Ground-state energy of a 6:2:1 mixture of point ions with Z = 1, 2 and 20 in 3 dimensions

Classical point ions of the species P, Q and R, with charges Z = 1, 2 and 20, fill space in the proportions 6:2:1. The pair energy is Z_i Z_j/r. A rigid background of charge density −1 neutralizes them, so a formula unit takes the volume 30. Bound E₀, the infimum of the energy per formula unit P₆Q₂R over all periodic arrangements, with any cell.

Bounds are rounded outwards (lower ones down, upper ones up). Gaps and other differences come from the printed bounds.

Spread each charge over a ball of radius a. That can only lower the repulsions, and the smeared system's field energy is nonnegative. Undoing the self-energy and the change in the background's attraction leaves −3Z²/(5a) − 2πZa²/5 per particle (Onsager, Lieb and Narnhofer). With one radius for all, the best volume is ΣZ²/ΣZ = 414/30, so a = 1.488 and E₀ ≥ −250.5 (bounds use the unrounded a). It's better to let each cover just the background that it neutralizes, which gives −0.9Z²/a:
species | a | bound per particle | number
P | 0.62035 | −1.4508 | 6
Q | 0.78159 | −4.6060 | 2
R | 1.6839 | −213.7907 | 1
The sum is E₀ ≥ −231.708.

Neutral crystals can coexist as thick slabs, and their energies add. The table gives Ewald energies per particle. It has the pure crystals and the best compounds tried (overall or for this composition), whose free parameters are tuned within a range.
formula | structure type | if unmixed | change | value, at most
P | bcc | – | – | −1.44423
Q | bcc | – | – | −4.58514
R | bcc | – | – | −212.82366
PR | rock salt | −107.13395 | −0.30 | −107.43867
PR | NiAs (c/a = 1.63) | −107.13395 | −0.30 | −107.43867
QR | rock salt | −108.70440 | −0.30 | −109.00855
QR | NiAs (c/a = 1.63) | −108.70440 | −0.30 | −109.00493
P₂Q | MgCu₂ | −2.49120 | −0.0052 | −2.49642
P₂QR | Heusler | −55.07432 | −0.11 | −55.18250
Q₆R | CaB₆ | −34.33350 | −0.10 | −34.43835
P₆Q₂R | K₂PtCl₆ | −25.62881 | 0.85 | −24.77529
The lowest combination with the right composition is (16/3) P + (2/3) PR + (1/3) Q₆R, with E ≤ −231.310. Here PR is Fm-3m with a = 4.380, P at (0, 0, 0), R at (1/2, 1/2, 1/2). Here Q₆R is Pm-3m with a = 3.175, R at (0, 0, 0), Q at (0.194, 1/2, 1/2). This state is 0.398 above the better smearing bound. Overlaps account (from unrounded values) for 2.8% (P–P), 0.3% (P–R), 5.9% (Q–Q), 1.3% (Q–R) and 16.3% (R–R), and field energy for the rest.

More generally, replace each pair energy by a smooth h_ij(r) that is no larger. If the matrix of Fourier transforms ĥ_ij(k) is positive semidefinite, the sum of h over all pairs and self-pairs is a sum of squares over k, so keeping k = 0 alone gives E₀ ≥ [Σ n_i n_j ∫(h_ij − v_ij)/30 − Σ n_i h_ii(0)]/2, where n = 6, 2, 1 and v_ij is the true pair energy. A semidefinite program takes h_ij as a Gaussian-smoothed pair energy plus a polynomial in r² times a Gaussian, and interval arithmetic verifies it. Its dual is the relaxed optimum, a set of neighbour shells (uncertified, and counted only above 0.02 neighbours) that no crystal need have. The uniform balls aren't among these functions, which is why a low degree can do worse. The table has the nearest shell of the pairs with R. Gaps are relative to the size of the upper bound.
method | R around P | R around Q | R around R | lower bound | gap | seconds (per Gaussian width)
one radius | – | – | – | −250.5 | 8.3% | –
own radii | – | – | – | −231.708 | 0.17% | –
degree 3 | – | – | – | −233.51 | 0.95% | 0.3
degree 7 | 4.08 at 2.19 | 4.08 at 2.33 | 7.18 at 3.23 | −231.684 | 0.16% | 0.7
degree 15 | 3.67 at 2.16 | 3.31 at 2.31 | 6.95 at 3.20 | −231.570 | 0.11% | 1.3
degree 25 | 3.52 at 2.16 | 3.6 at 2.31 | 6.85 at 3.19 | −231.565 | 0.11% | 2.6
So −231.565 ≤ E₀ ≤ −231.310. For comparison, P has 8 P around P at 1.09; PR has 12 P around P at 3.10, 6 R around P at 2.19 and 12 R around R at 3.10; Q₆R has 1 Q around Q at 1.23, 4 R around Q at 2.33 and 6 R around R at 3.17.

Do the species mix? For one species with Z = 1 at density 1, the same method proves an energy ε of at least −1.44811 per particle. By scaling, a fully separated state, whatever its crystals, has E ≥ Σ n Z^(5/3) ε ≥ −231.279, and the pure crystals above give E ≤ −230.659. The combination above is lower, so mixing saves between 0.031 and 0.906 per formula unit.